Density-matrix conditions for a seven-site cluster with 11 bonds in the Hubbard model

The seven sites have one orbital each, and the 11 bonds are 1–2–3–4–5–6, 1–3, 1–7, 2–7, 3–6, 3–7 and 5–7. The Hamiltonian is H = −t Σ hᵢⱼ + U Σ nᵢ↑nᵢ↓, where hᵢⱼ = Σσ (c†ᵢσ cⱼσ + h.c.) hops along a bond. Here t = 1 and U = 4, so energies are in units of t.

We bound E₀, the lowest energy of this finite lattice model with five electrons and any spin, by minimizing ⟨H⟩ under conditions that every two-electron density matrix obeys. The dual solutions are verified in interval arithmetic.

Bounds are rounded outwards (lower ones down, upper ones up). Gaps, gains and their percentages come from the printed numbers, and those marked ≤ are rounded up.

The one-electron levels are −3.408, −1.318, 0 (twice), 1, 1.269 and 2.457, so five free electrons leave an open shell, with one in the two orbitals at 0. The best determinant found gives E₀ ≤ −6.732 and a Lanczos vector of spin 1/2 over 735 determinants gives E₀ ≤ −7.287, a correlation energy of 0.555.

Averaged over spin rotations and the four permutations of the sites that preserve H, the one- and two-electron density matrices have 287 distinct entries, which fix ⟨H⟩ and are tied by ⟨Σnᵢ⟩ = 5 and ⟨c†c(Σnᵢ − 5)⟩ = 0. Condition D asks for ⟨A†A⟩ ≥ 0 for every combination A of products cc, which gives blocks of 28 singlet and 21 triplet pairs. Alone, it lets all 10 electron pairs take the ground state of two electrons with the one-body terms divided by 4. That energy is at least −1.4636 for a singlet and −1.1815 for a triplet, so E₀ ≥ 10×(−1.4636) = −14.6360. This puts 4.58 electrons in one orbital.

Q does the same for c†c†, and G for c†c less a constant, with 49 charge and 49 spin operators. T1 and T2 ask for ⟨A†A + AA†⟩ ≥ 0 with A made of ccc or of c†cc, in which three-electron terms cancel; T2 has 343 spin-½ and 147 spin-3/2 operators. Symmetry splits the blocks further.

conditions | largest block | seconds | E₀ ≥ | gap/correlation energy
DQ | 17 | 0.1 | −8.325 | 187%
DG | 27 | 0.2 | −7.631 | 62%
DQG | 27 | 0.2 | −7.596 | 56%
DQG + T1 | 50 | 0.4 | −7.487 | 36%
DQG + T2 terms within a bond | 44 | 0.3 | −7.592 | 55%
DQG + T2 terms on any two sites | 71 | 0.4 | −7.582 | 53%
DQG + T1 + T2 | 155 | 2.1 | −7.374 | 16%
DQG at Sᶻ = ½, without the spin average | 53 | 0.8 | −7.431 | 26%

The optima found violate the missing conditions by these lowest eigenvalues, for A with a unit vector of coefficients over distinct products of spin orbitals.

optimum | Q (singlet, triplet) | G (charge, spin) | T1 (spin ½, 3/2) | T2 (spin ½, 3/2)
D | −1.4, −1.4 | −0.82, −6.9 | −1.4, −1.4 | −6.9, −6.9
DQ | imposed | −0.12, −0.23 | −0.079, −0.062 | −0.25, −0.26
DG | −0.027, ≥ 0 | imposed | −0.039, −0.034 | −0.062, −0.041
DQG | imposed | imposed | −0.031, −0.032 | −0.042, −0.040
DQG + T1 | imposed | imposed | imposed | −0.021, −0.024

A most violated T2 operator at the DQG optimum has 6%, 67% and 27% of its weight on one, two and three sites. Of the 0.222 that T1 and T2 gain together, T1 alone brings 49% and T2 within bonds 2%. Taking one block out of DQG lowers its unrounded bound by 0.548 for D's singlets, 0.306 for G's spin block, 0.045 for G's charge block, 0.036 for Q's singlets and 0.020 for D's triplets, and by under 0.001 for Q's triplets. Some of the uncertified optimal moments compare with the symmetry-averaged trial state's as follows.

moment | DQ | DQG | all five | trial state
⟨n₁⟩ | 0.651 | 0.622 | 0.617 | 0.604
⟨n₃⟩ | 0.687 | 0.648 | 0.616 | 0.540
⟨n₄⟩ | 0.765 | 0.827 | 0.853 | 0.933
⟨n₅⟩ | 0.809 | 0.822 | 0.844 | 0.866
⟨n₇⟩ | 0.673 | 0.632 | 0.602 | 0.520
⟨n₁↑n₁↓⟩ | 0.010 | 0.035 | 0.040 | 0.042
⟨n₃↑n₃↓⟩ | 0.012 | 0.034 | 0.043 | 0.040
⟨n₄↑n₄↓⟩ | 0.012 | 0.025 | 0.035 | 0.049
⟨n₅↑n₅↓⟩ | 0.027 | 0.046 | 0.056 | 0.064
⟨n₇↑n₇↓⟩ | 0.008 | 0.029 | 0.037 | 0.035
⟨h₁₂⟩ | 1.141 | 1.105 | 1.111 | 1.115
⟨h₁₃⟩ | 0.734 | 0.758 | 0.781 | 0.797
⟨h₁₇⟩ | 0.889 | 0.886 | 0.878 | 0.887
⟨h₃₄⟩ | 0.648 | 0.605 | 0.569 | 0.473
⟨h₃₇⟩ | 0.615 | 0.682 | 0.743 | 0.934
⟨S₁·S₂⟩ | −0.346 | −0.195 | −0.192 | −0.188
⟨S₁·S₃⟩ | −0.131 | −0.083 | −0.080 | −0.073
⟨S₁·S₇⟩ | −0.200 | −0.123 | −0.105 | −0.094
⟨S₃·S₄⟩ | −0.103 | −0.079 | −0.046 | −0.015
natural occupation 2 | 1.877 | 1.736 | 1.706 | 1.716
natural occupation 3 | 0.543 | 0.638 | 0.736 | 1.000
natural occupation 4 | 0.430 | 0.528 | 0.474 | 0.264

As the electron number N varies, the first three rungs give these lower bounds.

N | best determinant | trial spin | E₀ ≤ | DQ | DG | DQG | last gap/correlation energy
2 | −6.11331 | 0 | −6.31392 | −6.31393 | −6.31393 | −6.31393 | ≤0.01%
3 | −7.040 | 1/2 | −7.350 | −7.594 | −7.393 | −7.382 | 10%
4 | −7.243 | 0 | −7.939 | −8.499 | −8.006 | −7.993 | 7.8%
5 | −6.732 | 1/2 | −7.287 | −8.325 | −7.631 | −7.596 | 56%
6 | −5.365 | 0 | −6.103 | −7.495 | −6.674 | −6.615 | 69%
7 | −3.811 | 1/2 | −4.404 | −5.795 | −4.971 | −4.876 | 80%